Moment hierarchy for the spin-3/2 Heisenberg model on a bond-depleted pyrochlore lattice, J = (1, 0.5, 0.2, 0.5)

Spins 3/2 sit on an infinite pyrochlore lattice with 1/3 of its bonds removed. Its 3D cell has eight sites (A1, A2, B1, B2, C1 to C4), and C1(0,1,0) is C1 shifted by (0,1,0) cells. Each cell's 16 bonds form four symmetry classes:
class 1, J₁ = 1: B1–C2, B1–C4, B2–C1, B2–C3 (making three-site paths)
class 2, J₂ = 0.5: A1–C1(0,1,0), A1–C2(1,−1,0), A2–C3(0,0,1), A2–C4(−1,1,0) (making three-site paths)
class 3, J₃ = 0.2: A1–C1, A1–C2, A2–C3(0,1,1), A2–C4 (making three-site paths)
class 4, J₄ = 0.5: A1–B1, A1–B2, A2–B1, A2–B2(0,1,1) (making chains)
H = Σ J Sᵢ·Sⱼ counts each bond once, with ħ = 1. Bound the ground-state energy per site, e.

Bounds and proved ranges are rounded outwards (lower ends down, upper ends up), and a tiny safety margin can shift even round values. Gaps and percentages come from the printed numbers.

Let c₁, c₂, c₃, c₄ be the means of ⟨S·S⟩ over each class. Then e = 0.5 c₁ + 0.25 c₂ + 0.1 c₃ + 0.25 c₄. Squares give a first bound. Their four-spin terms cancel by S×S = iS, and an unbonded pair is given its extreme S·S.
Let S be A1's spin, and L₂ the sum over C1(0,1,0), C2(1,−1,0), L₃ the sum over C1, C2 and L₄ the sum over B1, B2. For U = −4.1 S − 1.5 L₂ − 0.1 L₄ + iS×L₂ and V = 6.1 + S·L₂,
  0 ≤ U†·U + V² = 100.2475 + 28.7 S·L₂ + 0.82 S·L₄ + 6L₂² + 0.3 L₂·L₄ + 0.01 L₄².
On average S·L₂ = 2c₂, S·L₄ = 2c₄, L₂² ≤ 12, L₂·L₄ ≤ 9 and L₄² ≤ 12, so 57.4 c₂ + 1.64 c₄ ≥ −175.0675.
Let S be B1's spin, and L₁ the sum over C2, C4 and L₄ the sum over A1, A2. For U = −4.8 S − 1.5 L₁ − 0.7 L₄ + iS×(L₁ + 0.5 L₄) and V = 7.2 + S·(L₁ + 0.5 L₄),
  0 ≤ U†·U + V² = 138.24 + 34.4 S·L₁ + 17.77 S·L₄ + 6L₁² + 5.85 L₁·L₄ + 1.4275 L₄².
On average S·L₁ = 2c₁, S·L₄ = 2c₄, L₁² ≤ 12, L₁·L₄ ≤ 4.5 + 2c₃ and L₄² ≤ 12, so 68.8 c₁ + 11.7 c₃ + 35.54 c₄ ≥ −253.695.
Let S be C1's spin, and L₁ the spin of B2, L₂ the spin of A1(0,−1,0) and L₃ the spin of A1. For U = −3.6 S − 1.4 L₁ − 1.3 L₂ − 0.7 L₃ + iS×(L₁ + 0.9 L₂ + 0.5 L₃) and V = 5.4 + S·(L₁ + 0.9 L₂ + 0.5 L₃),
  0 ≤ U†·U + V² = 77.76 + 24.28 S·L₁ + 22.41 S·L₂ + 13.09 S·L₃ + 5.71 L₁² + 10.39 L₁·L₂ + 5.71 L₁·L₃ + 4.7275 L₂² + 5.195 L₂·L₃ + 1.4275 L₃².
On average S·L₁ = c₁, S·L₂ = c₂, S·L₃ = c₃, L₁² = 3.75, L₁·L₂ ≤ 2.25, L₁·L₃ = c₄, L₂² = 3.75, L₂·L₃ ≤ 2.25 and L₃² = 3.75, so 24.28 c₁ + 22.41 c₂ + 13.09 c₃ + 5.71 c₄ ≥ −157.32.
Multiplying by 0.00367, 0.006583 and 0.001756 and adding gives e ≥ −2.58883 + R, with the remainder R = 0.00446 c₁ − 0.00001 c₂ − 0.000008 c₃ − 0.000006 c₄ (rounded away from zero). Since c₁ ≥ −15/4, c₂ ≤ 9/4, c₃ ≤ 9/4 and c₄ ≤ 9/4, R ≥ −0.01678. So e ≥ −2.6057.

Any state bounds e from above. These repeat a unit along the given cell vectors, perhaps with commuting or disjoint gates on top, so that interval arithmetic can evaluate them on the infinite lattice.
optimized unit | repeated by | e ≤
16 unentangled spins | (1,0,0) (1,−1,1) (1,−2,0) | −2.025 + 10⁻⁶
16 spins with 32 commuting gates exp(−iθSᶻSᶻ), one a bond, in local axes | (1,0,0) (1,−1,1) (1,−2,0) | −2.3161
two 8-site clusters | (1,0,0) (1,−1,1) (1,−2,0) | −2.2715
two 8-site clusters joined by four 2-site gates | (1,0,0) (1,−1,1) (1,−2,0) | −2.3168

The matrix ⟨P†Q⟩ over any list of operators is positive semidefinite in every state. A ground state averaged over symmetries keeps its energy, so entries can be equated under translations and 4 point operations, and many vanish or coincide by spin symmetries and time reversal. Optimizing over the remaining entries, or moments, is a semidefinite program, whose dual certificate is verified in interval arithmetic. Lists are centred on A1, B1 and C1, with 1 included, and reach is the sum of an operator's sites' distances from the centre, in bonds. For example, with A1, C1(0,1,0), C1 as sites 0 to 2, the matrix's real part, summed over components, includes
P \ Q | S₀ | S₁ | S₂ | iS₀×S₁ | iS₀×S₂
S₀ | 15/4 | c₂ | c₃ | −c₂ | −c₃
S₁ | c₂ | 15/4 | ⟨S₁·S₂⟩ | c₂ | 0
S₂ | c₃ | ⟨S₁·S₂⟩ | 15/4 | 0 | c₃
iS₀×S₁ | −c₂ | c₂ | 0 | 225/16 − c₂ − ⟨(S₀·S₁)²⟩ | (15/4)⟨S₁·S₂⟩ − Re⟨(S₀·S₁)(S₀·S₂)⟩
iS₀×S₂ | −c₃ | 0 | c₃ | (15/4)⟨S₁·S₂⟩ − Re⟨(S₀·S₁)(S₀·S₂)⟩ | 225/16 − c₃ − ⟨(S₀·S₂)²⟩

rung | operators added (how many at each centre) | moments | e ≥ | relative gap to −2.3168 | uncertified c₁, c₂, c₃, c₄ | seconds
1 | Sᵢ to reach 1 (7+5+4) | 17 | −3.3751 | 46% | −3.75, −3.75, 3.75, −3.75 | <0.1
2 | Sᵢ to reach 2 (17+15+15) | 95 | −3.3751 | 46% | −3.75, −3.75, 3.75, −3.75 | <0.1
3 | Sᵢ·Sⱼ on bonds to reach 2 (8+6+4) | 124 | −3.3751 | 46% | −3.75, −3.75, 3.75, −3.75 | <0.1
4 | Sᵢ×Sⱼ on bonds to reach 3 (18+16+15) | 356 | −2.4711 | 6.7% | −2.85, −2.80, 1.81, −2.12 | <0.1
5 | rank-2 SᵢSⱼ on bonds to reach 2 (8+6+4) | 356 | −2.4711 | 6.7% | −2.85, −2.80, 1.81, −2.12 | <0.1
6 | products of spins two steps apart to reach 2 (69+42+39) | 1154 | −2.4358 | 5.1% | −2.82, −2.77, 1.78, −2.05 | 0.8
7 | three-spin products to reach 2 (60+24+12) | 1337 | −2.4301 | 4.9% | −2.81, −2.76, 1.83, −2.06 | 1
8 | Sᵢ to reach 3 (47+37+34); Sᵢ·Sⱼ on bonds to reach 4 (22+18+19); Sᵢ×Sⱼ on bonds to reach 4 (22+18+19); rank-2 SᵢSⱼ on bonds to reach 4 (22+18+19); three-spin products to reach 3 (100+64+56) | 4370 | −2.4187 | 4.4% | −2.80, −2.73, 1.79, −2.05 | 14
Rank 2 is the symmetric traceless part of the tensor product, and pairs two steps apart get all three products. Three-spin products live on connected triples, as Sᵢ(Sⱼ·Sₖ) and Sᵢ·(Sⱼ×Sₖ). The levels of a bond require −c₃ ≥ −2.25, but rungs 1, 2 and 3 have −3.75, −3.75 and −3.75. Rung 4 has −1.81.

Starting from rung 7's −2.4301, each group of operators is either dropped or extended by one shell, and the extensions' gains were used to choose rung 8:
operators | e ≥ if dropped | next reach (how many) | moments | e ≥ if extended
Sᵢ | −2.4790 | 3 (47+37+34) | 2229 | −2.4234
Sᵢ·Sⱼ on bonds | −2.4367 | 3 (18+16+15) | 1567 | −2.4295
Sᵢ×Sⱼ on bonds | −2.4927 | 4 (22+18+19) | 1559 | −2.4300
rank-2 SᵢSⱼ on bonds | −2.4301 | 3 (18+16+15) | 1567 | −2.4301
products of spins two steps apart | −2.4485 | 3 (87+72+57) | 1849 | −2.4290
three-spin products | −2.4358 | 3 (100+64+56) | 2555 | −2.4243
Dropping Sᵢ×Sⱼ on bonds costs most, 0.0626 or 55% of that rung's gap. Of the extensions that were run, that of Sᵢ gains most, 0.0067 or 5.9% of that rung's gap.

Rung 8 raises the −2.6057 worked out above to −2.4187, with a separate certificate that isn't printed. So −2.4187 ≤ e ≤ −2.3168, which is 0.2918 to 0.3937 below the unentangled state's −2.025. Minimizing and maximizing a mean under rung 7 and e ≤ −2.3168 bounds it too.
symmetry-averaged mean | rung 8, uncertified | best trial state | proved range
c₁ | −2.802 | −2.807 | −2.991 to −2.370
c₂ | −2.734 | −2.345 | −2.975 to −2.171
c₃ | 1.790 | 2.039 | not run
c₄ | −2.053 | −2.124 | −2.624 to −0.739
S·S on A1–C3 (2 steps) | 1.923 | not run | ≥ 0.140
S·S on A1–B2(0,1,0) (2 steps) | 2.008 | not run | ≥ 1.083
S·S on A1–B1(0,−1,0) (3 steps) | 1.701 | not run | ≥ −2.294
S·S on A1–C1(1,0,0) (3 steps) | 1.752 | not run | not run
S·S on A1–A1(1,0,0) (4 steps) | 1.845 | not run | not run

At other values of J₃, rung 7 and a state with commuting gates, its repeating unit and angles chosen afresh for each row, give these bounds, beside the rung's uncertified means:
J₃ | e ≥ | e ≤ | relative gap | c₁ | c₂ | c₃ | c₄ | S·S on A1–C3
−0.4 | −3.0498 | −2.9523 | 3.3% | −2.79 | −2.59 | 2.15 | −2.31 | 2.14
−0.2 | −2.8364 | −2.7375 | 3.6% | −2.80 | −2.63 | 2.12 | −2.27 | 2.12
0 | −2.6275 | −2.5250 | 4.1% | −2.81 | −2.67 | 2.05 | −2.21 | 2.07
0.4 | −2.3221 | −2.1265 | 9.2% | −2.73 | −2.80 | −0.14 | −0.92 | 0.73
0.6 | −2.4202 | −2.1959 | 10% | −2.71 | −2.58 | −1.57 | 0.21 | −0.19
1 | −2.8451 | −2.6557 | 7.1% | −2.83 | −2.23 | −2.49 | 1.49 | −1.38